Ground-state bootstrap of an anharmonic well in a magnetic field

A spinless particle of unit mass and charge moves in ℝ², with ħ = 1, in a uniform field B = 4 across the plane. H = ½(p − A)² + V, with A = ½B(−y, x) and
  V = 0.5x² + x⁴ + y² + 0.5y⁴ − x²y² + y.
Bound the ground energy E₀ on both sides.

Bounds, including those on V and trial energies, are rounded outwards (lower ones down, upper ones up). Widths, growth factors and percentages come from the printed numbers, and keep two significant digits.

Expanded,
  H = 0.5p_x² + 0.5p_y² − 2xp_y + 2yp_x + x⁴ − x²y² + 0.5y⁴ + 2.5x² + 3y² + y.
Means are averaged over the symmetry x → −x with complex conjugation. The equations of motion are
  i[H, x] = p_x + 2y
  i[H, y] = p_y − 2x
  i[H, p_x] = 2p_y − 4x³ + 2xy² − 5x
  i[H, p_y] = −2p_x + 2x²y − 2y³ − 6y − 1
and stationarity gives
  O = x: ⟨p_x⟩ + 2⟨y⟩ = 0
  O = p_y: −2⟨p_x⟩ + 2⟨x²y⟩ − 2⟨y³⟩ − 6⟨y⟩ − 1 = 0
  O = xy: ⟨xp_y⟩ + ⟨yp_x⟩ − 2⟨x²⟩ + 2⟨y²⟩ = 0
  O = xp_x: ⟨p_x²⟩ + 2⟨xp_y⟩ + 2⟨yp_x⟩ − 4⟨x⁴⟩ + 2⟨x²y²⟩ − 5⟨x²⟩ = 0
  O = yp_y: ⟨p_y²⟩ − 2⟨xp_y⟩ − 2⟨yp_x⟩ + 2⟨x²y²⟩ − 2⟨y⁴⟩ − 6⟨y²⟩ − ⟨y⟩ = 0
No operator lowers the ground energy, so ⟨O†[H, O]⟩ ≥ 0:
  O = x − iy: −⟨xp_y⟩ + ⟨yp_x⟩ + 2⟨x²⟩ + 2⟨y²⟩ + 1 ≥ 0
  O = p_x + ip_y: −2⟨p_x²⟩ − 2⟨p_y²⟩ + 4⟨x³p_y⟩ + 2⟨x²yp_x⟩ − 2⟨xy²p_y⟩ − 2⟨y³p_x⟩ + 5⟨xp_y⟩ − 6⟨yp_x⟩ − ⟨p_x⟩ + 5⟨x²⟩ + 2⟨y²⟩ + 5.5 ≥ 0
  O = p_x − ip_y: 2⟨p_x²⟩ + 2⟨p_y²⟩ − 4⟨x³p_y⟩ − 2⟨x²yp_x⟩ + 2⟨xy²p_y⟩ + 2⟨y³p_x⟩ − 5⟨xp_y⟩ + 6⟨yp_x⟩ + ⟨p_x⟩ + 5⟨x²⟩ + 2⟨y²⟩ + 5.5 ≥ 0
  O = p_x − ix: −⟨p_x²⟩ + 2⟨xp_y⟩ − 2⟨yp_x⟩ − 4⟨x⁴⟩ + 2⟨x²y²⟩ + ⟨x²⟩ − ⟨y²⟩ + 3 ≥ 0
  O = p_y − iy: −⟨p_y²⟩ + 2⟨xp_y⟩ − 2⟨yp_x⟩ + 2⟨x²y²⟩ − 2⟨y⁴⟩ − ⟨x²⟩ − 3⟨y²⟩ − ⟨y⟩ + 3.5 ≥ 0
Products of x and p are Weyl-ordered.

The lowest Landau level and V ≥ −0.229, which a sum of squares proves, give E₀ ≥ 1.771. With mixed moments, H equals 2.17 + v†Gv, where the positive pivots of G's Gaussian elimination show that it is a sum of squares:
  v = (ip_y, p_x, y², x², y, ix, 1), G = [0.5, 0.41, −0.125, 0.125, 1.19, −1, 0.14; 0.41, 0.5, 0, 0, 1, −1.15, 0; −0.125, 0, 0.5, −0.5, 0, 0.041, −0.0291; 0.125, 0, −0.5, 1, 0, −0.041, −0.093; 1.19, 1, 0, 0, 3.0582, −2.43, 0.375; −1, −1.15, 0.041, −0.041, −2.43, 2.686, −0.045; 0.14, 0, −0.0291, −0.093, 0.375, −0.045, 0.17], pivots ≈ 0.50, 0.16, 0.40, 0.50, 0.025, 0.021, 0.0040
So E₀ ≥ 2.17.

By themselves, squares O†O with O above weight 2 add nothing, since their leading terms can't cancel. They count in the rows that impose both ⟨O†O⟩ ≥ 0 and ⟨O†[H, O]⟩ ≥ 0. The weights are 1 for x and y and 2 for each momentum. The table has the least and greatest ⟨H⟩ that the constraints allow, for all O up to a weight, from exactly checked semidefinite duals. The width between them is relative to E₀ − min V ≈ 2.53.

constraints | free moments | lower | upper | width | seconds
squares only | 16 | 2.18 | none | — | 0.02
both, weight 2 | 13 | 2.18 | 2.63 | 0.18 | 0.04
both, weight 3 | 27 | 2.29974 | 2.316 | 0.0064 | 0.1
both, weight 4 | 43 | 2.3006027 | 2.30073 | 5.0×10⁻⁵ | 0.5
both, weight 5 | 70 | 2.30060819 | 2.30060842 | 9.1×10⁻⁸ | 2

A trial state with 46 oscillator states a mode gives E₀ ≤ 2.30060821. With constraints left out at weight 3, each bound's distance from the opposite end of the best interval, [2.30060819, 2.30060821], grows by the factor in brackets:

restriction | lower | upper
momenta appear in no product | 2.289 (×13) | 2.60 (×19)
no O above weight 2 mixes variables | 2.289 (×13) | 2.331 (×2.0)
⟨O†[H, O]⟩ ≥ 0 only to weight 2, stationarity kept | 2.18 (×140) | 2.63 (×21)
⟨O†O⟩ only to weight 2 | 2.201 (×110) | 2.59 (×19)

With ⟨H⟩ at most the trial state's energy, the constraints bound other means, beside uncertified values.

mean of | certified at weight 3 | an optimum with squares only
L = xp_y − yp_x | [0.2563, 0.2629] | 0.27
x² + y² | [0.5073, 0.5109] | 0.55
y | [−0.3520, −0.3500] | −0.35
x² − y² | [−0.1028, −0.0995] | −0.058
(x² + y²)² | [0.4905, 0.4974] | 0.39

The trial states (x + iy)ᵐ exp(−(x² + y²)/4v) have energies
  m = 0: 0.25/v + 5.5v + 3.5v² ≤ 2.488 at v = 0.19
  m = 1: 0.5/v − 2 + 11v + 10.5v² ≤ 3.098 at v = 0.18
At B = 0, weight 3 and a trial state put the ground energy in [1.3999, 1.4031], so the diamagnetic shift is in [0.89750, 0.90071]. Keeping the zero-field state adds B²⟨x² + y²⟩/8 ≈ 1.314, which is 46% above the shift's upper bound. In other fields, at weight 3:

B | E₀ | ⟨xp_y − yp_x⟩
2 | [1.658, 1.682] | [0.113, 0.136]
6 | [3.125, 3.136] | [0.418, 0.459]
8 | [4.0315, 4.0389] | [0.598, 0.643]